Sharing the kinetic energy among the terms of the potential 0.25√r + r²

In the continuum in three dimensions, H = −∇² + V(r) (ħ = 1, mass ½), with V(r) = 0.25√r + r². Bound the lowest level E for ℓ = 0, ℓ = 4 and ℓ = 6 by splitting H into two one-term problems. Errors, in brackets, are relative to the kinetic energy.

Bounds are rounded outwards (lower ones down, upper ones up), and the scaled levels ε are rounded down. Errors come from the printed numbers.

Give each term a share x of T = −∇². The lowest level of a sum is at least the sum of the lowest levels, which by scaling are 0.25^(4/5) x^(1/5) ε for 0.25√r and √x ε for r². Each ε is the level for coefficients of unit size. It depends on λ, where the centrifugal term is (λ² − ¼)/r². For r², ε = 2 + 2λ. Validated node counts bound ε from below in the other cases. The best shares make ⟨T⟩ equal in the pieces' own ground states. Next, λ²/r² can have its own shares y, so that a piece's kinetic part is proportional to x(−d²/dr² − 1/(4r²)) + yλ²/r², and its own λ is λ√(y/x). The best y make the pieces agree on ⟨1/r²⟩ too. Moments are uncertified, as is a piece's slack, which is its energy in the true state minus its lowest level. Errors are measured from the middle of the true level's interval.

For ℓ = 0, λ = 0.5, and the true level has 3.2585160 < E < 3.2585161, ⟨T⟩ ≈ 1.53 and ⟨1/r²⟩ ≈ 2.05. With ε = 1.83339 and 3, equal shares give 0.527 + 2.121, or E ≥ 2.64 (40%), and ⟨T⟩ ≈ 0.211 and 2.12. Shares 0.0418 and 0.9582 give 0.32051 + 2.93663, or E ≥ 3.2571 (0.093%), with ⟨T⟩ ≈ 1.53 and 1.53, and ⟨1/r²⟩ ≈ 2.33 and 2.04. With both kinds of share:
term | x | y | own λ | ε | level | ⟨1/r²⟩ | share of slack
0.25√r | 0.036 | 0.0536 | 0.61010 | 1.89338 | 0.321255 | 2.06 | 95%
r² | 0.964 | 0.9464 | 0.49541 | 2.99082 | 2.936492 | 2.06 | 5%
This sums to E ≥ 3.25774 (0.051%), so y removes 45% of the error. The radial function exp(−½(r/b)²) has ⟨H⟩ ≈ 1.5/b² + 0.2592628√b + 1.5b². At b = 0.989 that is 1.5335526 + 0.2578329 + 1.4671815, so E ≤ 3.258567 (0.0033%).

For ℓ = 4, λ = 4.5, and the true level has 11.3758801 < E < 11.3758802, ⟨T⟩ ≈ 5.55 and ⟨1/r²⟩ ≈ 0.224. With ε = 3.21233 and 11, equal shares give 0.922 + 7.778, or E ≥ 8.70 (48%), and ⟨T⟩ ≈ 0.369 and 7.78. Shares 0.0169 and 0.9831 give 0.468543 + 10.906654, or E ≥ 11.37519 (0.012%), with ⟨T⟩ ≈ 5.54 and 5.55, and ⟨1/r²⟩ ≈ 0.233 and 0.224. With both kinds of share:
term | x | y | own λ | ε | level | ⟨1/r²⟩
0.25√r | 0.012 | 0.0181 | 5.5266 | 3.44826 | 0.469665 | 0.224
r² | 0.988 | 0.9819 | 4.4861 | 10.9721 | 10.906069 | 0.224
This sums to E ≥ 11.37573 (0.0027%), so y removes 78% of the error. The radial function r⁴ exp(−½(r/b)²) has ⟨H⟩ ≈ 5.5/b² + 0.376291√b + 5.5b². At b = 0.996 that is 5.5442654 + 0.3755377 + 5.4560880, so E ≤ 11.375892 (0.00021%).

For ℓ = 6, λ = 6.5, and the true level has 15.4081725 < E < 15.4081726, ⟨T⟩ ≈ 7.55 and ⟨1/r²⟩ ≈ 0.155. With ε = 3.65155 and 15, equal shares give 1.049 + 10.607, or E ≥ 11.65 (50%), and ⟨T⟩ ≈ 0.419 and 10.6. Shares 0.0135 and 0.9865 give 0.509209 + 14.898406, or E ≥ 15.40761 (0.0075%), with ⟨T⟩ ≈ 7.54 and 7.55, and ⟨1/r²⟩ ≈ 0.159 and 0.155. With both kinds of share:
term | x | y | own λ | ε | level | ⟨1/r²⟩
0.25√r | 0.009 | 0.0142 | 8.1646 | 3.96447 | 0.5097833 | 0.155
r² | 0.991 | 0.9858 | 6.4829 | 14.9658 | 14.8983017 | 0.155
This sums to E ≥ 15.408085 (0.0012%), so y removes 84% of the error. The radial function r⁶ exp(−½(r/b)²) has ⟨H⟩ ≈ 7.5/b² + 0.4085258√b + 7.5b². At b = 0.997 that is 7.5452033 + 0.4079126 + 7.4550675, so E ≤ 15.408184 (0.00015%).